A two-dimensional donor in a magnetic field B = 0.1

With a fixed charge and no spin, H = ½(p + A)² − 1/r, with A = (−0.05y, 0.05x), in effective atomic units. Enclose E, the lowest level with L_z = m = −1, in the 2D continuum.

Bounds, including intermediate ones, are rounded outwards (lower ones down, upper ones up), and each ε up to which W ≥ 0 is proved is rounded down. Gaps and percentages come from the printed numbers.

In this sector H = H₀ − 1/r with H₀ = ½p² + 0.00125r² − 0.05. Its transverse frequency is 0.05. Its spectrum in the sector starts at E₀ = 2·0.05 − 0.05 = 0.05.

Dropping the diamagnetic term leaves the Coulomb level n = 3/2, so E ≥ −2/9 − 0.05. By the diamagnetic inequality, E ≥ −2. The tangent 0.00125r² ≥ 0.0156 − 0.04875/r² turns |m| = 1 into 0.95 and n into 1.45, so E ≥ −0.2723. Giving 0.475p² to the attraction puts its level n = 3/2 at −(2/9)/0.95. Then H₀ − 0.475p² starts at 0.1·√0.05 − 0.05 ≥ −0.0277. Together, E ≥ −0.2617. From above, the trial function r e^(−λr) with n = 3/2 has ⟨H⟩ = 0.5λ² − (2/3)λ − 0.05 + 0.00625/λ², and λ = 0.7 gives E ≤ −0.2589.

To prove E ≥ ε, show that H − ε has no negative eigenvalue. For a share t of the kinetic energy, write H − ε = [t(p² + λ²)/2 − 1/r] + W. The bracket is diagonal in the Sturmians, which are Coulomb functions with the common exponent λ and ⟨1/r⟩ = 1. Its entries are tλn − 1, with n = radial nodes + |m| + ½, so only the first few are negative. If W ≥ 0, then W ≥ WP(PWP)⁻¹PW for any projector P (Aronszajn), and with P on a few Sturmians that leaves a finite matrix. For one function φ, with w = ⟨s, Wφ⟩ on each Sturmian s, the determinant changes sign, so that one negative eigenvalue is lifted, if ⟨φ, Wφ⟩ + Σw²/(tλn − 1) < 0. Sturmians left out of a table have w = 0.

Take t = 0.9475, λ = 0.7 and ε = −0.2593. Then H₀ − 0.47375p² starts at 0.1·√0.0525 − 0.05 ≥ −0.027088. That is at least ε + tλ²/2 = −0.0271625, so W ≥ 0. For the single Sturmian φ with n = 3/2,
  Wφ = [0.055125/r − 0.0357 + 0.00125r²]φ.
The table has each operator's element between s and φ at λ = 1. By scaling, w is their sum with the weights −0.0357/0.7 = −0.051 and 0.00125/0.7³ ≈ 0.0036443, plus 0.055125 for s = φ.
s (n) | overlap | r² | w | tλn − 1 | w²/(tλn − 1)
3/2 | 3/2 | 15/2 | 0.005957 | −0.005125 | −0.006924
5/2 | −√3/2 | −15√3/2 | −0.003174 | 0.658125 | 1.5e-5
7/2 | 0 | 15√6/4 | 0.03348 | 1.321375 | 8.483e-4
9/2 | 0 | −3√10/4 | −0.008643 | 1.984625 | 3.8e-5
The last column and ⟨φ, Wφ⟩ = 0.005957 add up to −6.6e-5 < 0. That lifts the bracket's only negative entry, so E ≥ −0.2593.

Now P takes all Sturmians with n ≤ N. The upper bound is Rayleigh–Ritz's in the same shells, with its own λ, and both are checked in interval arithmetic.
N | functions | λ | t | lower | upper | gap/binding | seconds, given λ
3/2 | 1 | 0.75 | 0.8714 | −0.259249 | −0.25891 | 0.0011 | 0.01
5/2 | 2 | 0.65 | 0.9995 | −0.2592384 | −0.259204 | 1.1e-4 | 0.009
7/2 | 3 | 0.75 | 0.8714 | −0.25923287 | −0.2592284 | 1.4e-5 | 0.01
11/2 | 5 | 0.8 | 0.7952 | −0.259232467 | −0.259232389 | 2.5e-7 | 0.01
The binding energy obeys 0.309232389 ≤ E₀ − E ≤ 0.309232467, and relative gaps use its lower end. The earlier lower bounds fall short of the best upper one by 4.2% (free atom), 563% (diamagnetic inequality), 4.2% (tangent), 0.80% (shared kinetic energy) and 0.022% (one-function projection).

Perturbation theory from −2/9 adds −0.0359375 at first order, and −0.001413 (|m| = 1) at second order. Its total, −0.259573, is below the best lower bound by 0.11% of the binding energy.

At N = 7/2 and λ = 0.75, a small t leaves more Sturmians with tλn < 1, and a large t makes W ≥ 0 fail sooner:
t | 1/(tλ) | W ≥ 0 is proved up to ε = | lower
0.09 | 14.8 | 0.0200 | none found
0.2 | 6.67 | −0.0169 | none found
0.5 | 2.67 | −0.1200 | −0.259277
0.8714 | 1.53 | −0.25923 | −0.25923287
0.93 | 1.43 | −0.2852 | −0.2852

The best Ritz function's moments (uncertified), with the first trial's in brackets, are ⟨1/r⟩ ≈ 0.467 (0.467) and ⟨r²⟩ ≈ 9.72 (10.2).

Varying B:
B | E₀ | binding at least | at most
0.035 | 0.0175 | 0.25551 | 0.25552
0.07 | 0.035 | 0.28562 | 0.28563
0.1 | 0.05 | 0.30923 | 0.30924
0.14 | 0.07 | 0.33811 | 0.33812

The sector's lowest level of H + gr² is concave in g, and its slope is the mean ⟨r²⟩. So the chords between lower bounds at ±g and E ≤ −0.259232389 enclose that mean.
g | lower at g | lower at −g | mean ≥ | ≤
0.0004 | −0.255412358 | −0.263193294 | 9.55 | 9.91
0.00004 | −0.258844488 | −0.259621931 | 9.697 | 9.739
0.000004 | −0.259193600 | −0.259271447 | 9.697 | 9.765
The magnetic moment is −dE/dB = 0.5 − 0.025⟨r²⟩, so it lies between 0.2565 and 0.2576.